Weighted Anderson clusters for the spin-½ Heisenberg three-leg triangular strip

Each cell n ∈ ℤ has spins aₙ, bₙ and cₙ of length ½ (ħ = 1), and

H = Σₙ [aₙ·aₙ₊₁ + bₙ·bₙ₊₁ + cₙ·cₙ₊₁ + 1.5 (aₙ·bₙ + bₙ·cₙ + bₙ·aₙ₊₁ + cₙ·bₙ₊₁)].

Bound the ground-state energy per cell, e, by sharing each coupling among its copies in a finite cluster, equally and then optimally.

Gaps come from the printed, rounded bounds.

If the translates of K add up to H, then e is at least K's lowest level. All bounds are verified and rounded outwards. On the consecutive sites a₁, b₁, c₁, a₂, b₂, c₂ (written a₁…c₂), equal shares give

K = a₁·a₂ + b₁·b₂ + c₁·c₂ + (3/4) (a₁·b₁ + a₂·b₂ + b₁·c₁ + b₂·c₂) + (3/2) (b₁·a₂ + c₁·b₂).

The sectors of K begin at −2.307 for total spin 0 (5 multiplets), −2.3164 for 1 (9), −0.446 for 2 (5) and 2.25 for 3 (1). The lowest is a root of 512λ⁴ + 1536λ³ − 152λ² − 2436λ − 477. So e ≥ −2.317.

The lowest multiplet has ⟨a₁·b₁⟩ = 0.13 and ⟨a₂·b₂⟩ = −0.13; ⟨b₁·c₁⟩ = −0.13 and ⟨b₂·c₂⟩ = 0.13. To first order, moving part of a positive coupling to a copy with a higher mean raises the level. Optimizing and rounding gives

K = a₁·a₂ + b₁·b₂ + c₁·c₂ + a₁·b₁ + 0.5 a₂·b₂ + 0.5 b₁·c₁ + b₂·c₂ + 1.5 b₁·a₂ + 1.5 c₁·b₂.

The sectors of K begin at −2.25 for total spin 0, −2.25 for 1, −0.507 for 2 and 2.25 for 3. So e ≥ −2.25.

Matrix-product states of bond dimension χ give e ≤ −1.629 (χ = 2), −1.777 (χ = 4), −1.816 (χ = 8), −1.834 (χ = 16), −1.839 (χ = 32) and −1.840 (χ = 48). For 11 of the 25 clusters tried, picked by their results, the table has the lower bound with equal shares, that level's total spin, and the bound with optimized shares. A gap is the distance to −1.840 as a fraction of |e| ≈ 1.840.

cluster | spins | states | equal shares | total spin | gap | optimized | gap | time
b₁…a₃ | 6 | 64 | −2.25 | 0 | 22% | −2.25 | 22% | 0.01 s
b₁…b₃ | 7 | 128 | −2.436 | ½ | 32% | −2.035 | 11% | 0.04 s
a₁…b₃ | 8 | 256 | −2.394 | 0 | 30% | −2.004 | 8.9% | 0.1 s
b₁…a₄ | 9 | 512 | −2.198 | ½ | 19% | −1.951 | 6.0% | 0.1 s
a₁…a₄ | 10 | 1024 | −2.081 | 0 | 13% | −1.936 | 5.2% | 0.3 s
c₁…a₅ | 11 | 2048 | −2.007 | ½ | 9.1% | −1.910 | 3.8% | 0.3 s
a₁…c₄ | 12 | 4096 | −2.068 | 0 | 12% | −1.919 | 4.3% | 2 s
b₁…a₅ | 12 | 4096 | −2.121 | 0 | 15% | −1.896 | 3.0% | 0.8 s
c₁…b₅ | 12 | 4096 | −2.121 | 0 | 15% | −1.896 | 3.0% | 0.8 s
c₁…c₅ | 13 | 8192 | −2.020 | ½ | 9.8% | −1.893 | 2.9% | 2 s
c₁…a₆ | 14 | 16384 | −1.970 | 0 | 7.1% | −1.882 | 2.3% | 3 s

So −1.882 ≤ e ≤ −1.840. The lower bound comes from the row c₁…a₆, by a separate certificate that is not printed. Optimized, b₁…a₄ already beats the −1.970 of 14 spins with equal shares. On c₁…a₅ optimizing gains 0.097. With the rest kept equal, reweighting aₙ·aₙ₊₁, bₙ·bₙ₊₁ and cₙ·cₙ₊₁ alone recovers 0.1% of the unrounded gain; aₙ·bₙ, bₙ·cₙ, bₙ·aₙ₊₁ and cₙ·bₙ₊₁ alone, 91% (separate gains need not add up).

On c₁…a₆, the rounded shares below, listed from left to right, prove e ≥ −1.886. This cluster's −1.882 in the table above uses the shares before rounding. At the optimum, some state of the lowest level gives all copies of a term one mean. The means are uncertified.

term | copies' means at equal shares | new shares | common mean at the optimum | trial state
aₙ·aₙ₊₁ | −0.39, −0.29, −0.29, −0.39 | 0.13, 0.37, 0.37, 0.13 | −0.266 | −0.188
bₙ·bₙ₊₁ | −0.26, −0.17, −0.26 | 0.26, 0.48, 0.26 | −0.181 | −0.092
cₙ·cₙ₊₁ | −0.39, −0.29, −0.29, −0.39 | 0.13, 0.37, 0.37, 0.13 | −0.266 | −0.188
aₙ·bₙ | −0.39, −0.25, −0.13, 0.06 | 0.16, 0.51, 0.6, 0.23 | −0.195 | −0.307
bₙ·cₙ | 0.06, −0.13, −0.25, −0.39 | 0.23, 0.6, 0.51, 0.16 | −0.195 | −0.307
bₙ·aₙ₊₁ | 0.06, −0.13, −0.25, −0.39 | 0.23, 0.6, 0.51, 0.16 | −0.195 | −0.150
cₙ·bₙ₊₁ | −0.39, −0.25, −0.13, 0.06 | 0.16, 0.51, 0.6, 0.23 | −0.195 | −0.150

Periodic rings have the uncertified energies per cell −1.8760 for 3 cells (inside [−1.882, −1.840]), −1.8618 for 4 (inside) and −1.8172 for 5 (above).

With coupling J on aₙ·bₙ, bₙ·cₙ, bₙ·aₙ₊₁ and cₙ·bₙ₊₁, the cluster a₁…c₂ has these rounded best shares. The upper bounds use χ ≤ 16.

J | equal-share bound | shares of aₙ·bₙ | bₙ·cₙ | e ≥ | e ≤
0.375 | −2.25 | 0.1875, 0.1875 | 0.1875, 0.1875 | −2.25 | −1.316
0.75 | −2.25 | 0.375, 0.375 | 0.375, 0.375 | −2.25 | −1.378
2.25 | −3.518 | 1.3, 0.95 | 0.9, 1.35 | −3.472 | −2.715
3 | −4.754 | 1.6, 1.4 | 1.4, 1.6 | −4.746 | −3.779